Beyond T2 with three-electron density matrices: BNC with C–N at 2 Å, (6e, 6o)

The model geometry is linear, with these bond lengths in Å: B–N 1.42; C–N 1.19. From there C–N is set to 2 Å, the pieces moving rigidly. H is the Coulomb Hamiltonian of 6 electrons in the 6 natural orbitals of a ¹A₁ CASSCF/cc-pVDZ solution, with 6 inner orbitals (5 a₁, 1 b₁) kept full. This finite model is defined by its integrals in double precision, and its lower bounds say nothing about the continuum.

Orbitals (C2v labels; main atomic weights):
1 (a₁): C 2sσ
2 (a₁): σ(C–N); N 2p 39%, C 2p 38%
3 (b₂): π(C–N); C 2p 47%, N 2p 47%
4 (b₂): π*(C–N); C 2p 53%, N 2p 43%
5 (a₁): σ*(C–N); C 2p 61%, N 2p 24%
6 (b₁): C 2pπ

The determinant Φ with occupations |222000⟩ lies at −116.5213 hartree. E is H's lowest singlet eigenvalue, in millihartree (mEh) from there, and −E will be called the correlation energy. How much of the gap that the two-electron conditions leave do the four three-electron conditions close, and which of them matter?

Energy bounds are rounded outwards (lower ones down, upper ones up). The gaps and percentages that follow come from the printed numbers, except the last sentence's shares, which are rounded to add up to 100%.

⟨H⟩ is linear in the one- and two-electron density matrices (the moments), so its minimum under conditions that every state obeys is a lower bound, here certified in interval arithmetic. The minimizing moments are called the optimum. With annihilators a, occupations n = a†a and their total N, ⟨B†B⟩ ≥ 0 for any linear combination B of monomials aa (D), a†a† (Q) or a†a (G). For aaa (T1) or a†aa (T2), the three-electron terms cancel in ⟨B†B + BB†⟩ ≥ 0. The moments are spin-invariant, and obey the sum rules ⟨X(N − 6)⟩ = ⟨XS_z⟩ = 0 for X = 1 or a†a.

Full CI (56 ¹A₁ functions) gives a state Ψ with the leading weights |222000⟩ 0.712, |220200⟩ 0.185, |211110⟩ 0.030, |202020⟩ 0.022, |200220⟩ 0.014, |022002⟩ 0.0097. Ψ proves E ≤ −199.1663 and is numerically exact, so a lower bound's gap to that is its own slack. With two-electron moments alone:
conditions | E ≥ | gap | gap over −E | seconds
DQG | −216.22 | 17.0537 | 8.6% | 0.04
DQG+T1 | −208.17 | 9.0037 | 4.5% | 0.07
DQG+T1+T2 | −201.26 | 2.0937 | 1.1% | 0.3

T1 and T2 each ask only that a sum of two squares be positive. With three-electron moments as further unknowns, each square can be held positive alone: ⟨B†B⟩ ≥ 0 for B of type aaa (D3) and a†a†a† (Q3), which add up to T1, and a†aa (E3) and a†a†a (F3), which add up to T2. The sum rules, now also with X = a†a†aa, tie the 20 electron triples to the 15 pairs. The unknowns grow from 135 to 895, and the new conditions are matrices of these sizes, by spatial symmetry.
operators | a₁ | a₂ | b₁ | b₂
D3, Q3, spin 1/2 | 23 | 12 | 13 | 22
D3, Q3, spin 3/2 | 4 | 6 | 4 | 6
E3, F3, spin 1/2 | 72 | 36 | 40 | 68
E3, F3, spin 3/2 | 27 | 18 | 17 | 28

Each line below adds some of them to DQG+T1+T2. An eigenvalue is the least value of a condition's mean square over B with coefficients of norm 1, and the last column has those below −10⁻⁵ of the conditions left out, at the optimum found. That optimum is uncertified. Its three-electron moments do not enter ⟨H⟩ and need not be unique, so one violated inequality can sometimes be mended at no cost, even where the whole condition cannot.
added | E ≥ | gap over −E | share of the DQG+T1+T2 gap closed | seconds | eigenvalues
D3 and Q3 | −201.25 | 1.0% | 0.5% | 1.0 | E3 −0.014, F3 −0.014
E3 | −199.600 | 0.22% | 79% | 1.1 | D3 −0.00019, Q3 −0.0013, F3 −0.0021
F3 | −199.3501 | 0.092% | 91% | 1.5 | D3 −0.0013, Q3 −0.00011, E3 −0.0024
E3 and F3 | −199.1944 | 0.014% | 99% | 1.4 | D3 −0.00001, Q3 −0.00003
all four | −199.1865 | 0.010% | 99.0% | 1.5 | –

With D3 and Q3, the optimum violates E3, for example on orbitals 2 [σ(C–N)], 3 [π(C–N)], 4 [π*(C–N)] and 5 [σ*(C–N)]. Take B₁ = a†₅↓a₄↑a₂↓, B₂ = a†₄↓a₄↑a₃↓ and B₃ = a†₂↑a₅↑a₄↑.
rounded mean of | Ψ | optimum
B₁†B₁ = n₂↓n₄↑(1−n₅↓) = n₂↓n₄↑ − n₂↓n₄↑n₅↓ | 0.1901 | 0.1829
B₂†B₂ = n₃↓n₄↑(1−n₄↓) | 0.0109 | 0.0124
B₃†B₃ = (1−n₂↑)n₄↑n₅↑ | 0.0151 | 0.0122
B₁†B₂ = −n₄↑a†₂↓a†₄↓a₅↓a₃↓ | 0.0423 | 0.0451
B₁†B₃ = −n₄↑a†₂↑a†₂↓a₅↓a₅↑ | 0.0512 | 0.0445
B₂†B₃ = n₄↑a†₂↑a†₃↓a₅↑a₄↓ | 0.0119 | 0.0075
For B = B₁ − 2B₂ − 2B₃, the last column gives ⟨B†B⟩ = 0.1829 + 4×0.0124 + 4×0.0122 − 4×0.0451 − 4×0.0445 + 8×0.0075 = −0.0171, against 0.0153 in Ψ. T2 lets this pass, because the optimum's ⟨BB†⟩ is about 3.1, which makes up for it. Imposing this 3×3 block alone gains next to nothing.

With E3, the optimum violates F3, for example on orbitals 1 [C 2sσ], 2 [σ(C–N)], 3 [π(C–N)], 4 [π*(C–N)] and 5 [σ*(C–N)]. Take B₁ = a†₁↑a†₅↑a₃↓, B₂ = a†₂↑a†₅↑a₃↓ and B₃ = a†₃↑a†₄↑a₃↓.
rounded mean of | Ψ | optimum
B₁†B₁ = (1−n₁↑)n₃↓(1−n₅↑) = n₃↓ − n₁↑n₃↓ − n₃↓n₅↑ + n₁↑n₃↓n₅↑ | 0.014461 | 0.014366
B₂†B₂ = (1−n₂↑)n₃↓(1−n₅↑) | 0.006742 | 0.006957
B₃†B₃ = (1−n₃↑)n₃↓(1−n₄↑) | 0.006605 | 0.006828
B₁†B₂ = −n₃↓(1−n₅↑)a†₂↑a₁↑ | 0.009640 | 0.009872
B₁†B₃ = n₃↓a†₃↑a†₄↑a₅↑a₁↑ | −0.000239 | −0.000139
B₂†B₃ = n₃↓a†₃↑a†₄↑a₅↑a₂↑ | −0.001388 | −0.001377
For B = 4B₁ − 6B₂ − B₃, the last column gives ⟨B†B⟩ = 16×0.014366 + 36×0.006957 + 0.006828 − 48×0.009872 + 8×0.000139 − 12×0.001377 = −0.002132, against 0.003229 in Ψ. T2 lets this pass, because the optimum's ⟨BB†⟩ is about 0.21, which makes up for it. Imposing this 3×3 block alone gains next to nothing.

The optima can be compared with Ψ. In this selection, n with no arrow counts both spins, and S is an orbital's spin.
rounded mean of | Ψ | all four | DQG+T1+T2 | DQG
n₁ | 1.950 | 1.950 | 1.948 | 1.929
n₂ | 1.876 | 1.876 | 1.863 | 1.850
n₃ | 1.553 | 1.553 | 1.570 | 1.561
n₄ | 0.449 | 0.449 | 0.432 | 0.440
n₅ | 0.118 | 0.119 | 0.130 | 0.136
n₆ | 0.053 | 0.054 | 0.056 | 0.084
a†₄↑a†₄↓a₃↓a₃↑ | −0.393 | −0.393 | −0.383 | −0.373
a†₅↑a†₅↓a₂↓a₂↑ | −0.179 | −0.179 | −0.181 | −0.194
a†₆↑a†₆↓a₁↓a₁↑ | −0.115 | −0.115 | −0.114 | −0.122
S₄·S₅ | −0.024 | −0.024 | −0.026 | −0.023
S₂·S₃ | −0.022 | −0.022 | −0.023 | −0.018

So −199.1865 ≤ E ≤ −199.1663. The three-electron conditions divide the gap by about 2.0937/0.0202 = 104, for 5.0 times the run time. What is left is the sum of the certificate's squares in Ψ. In the one found, before rounding, E3 holds 44%, F3 holds 41%, Q3 holds 13% and the others 2%.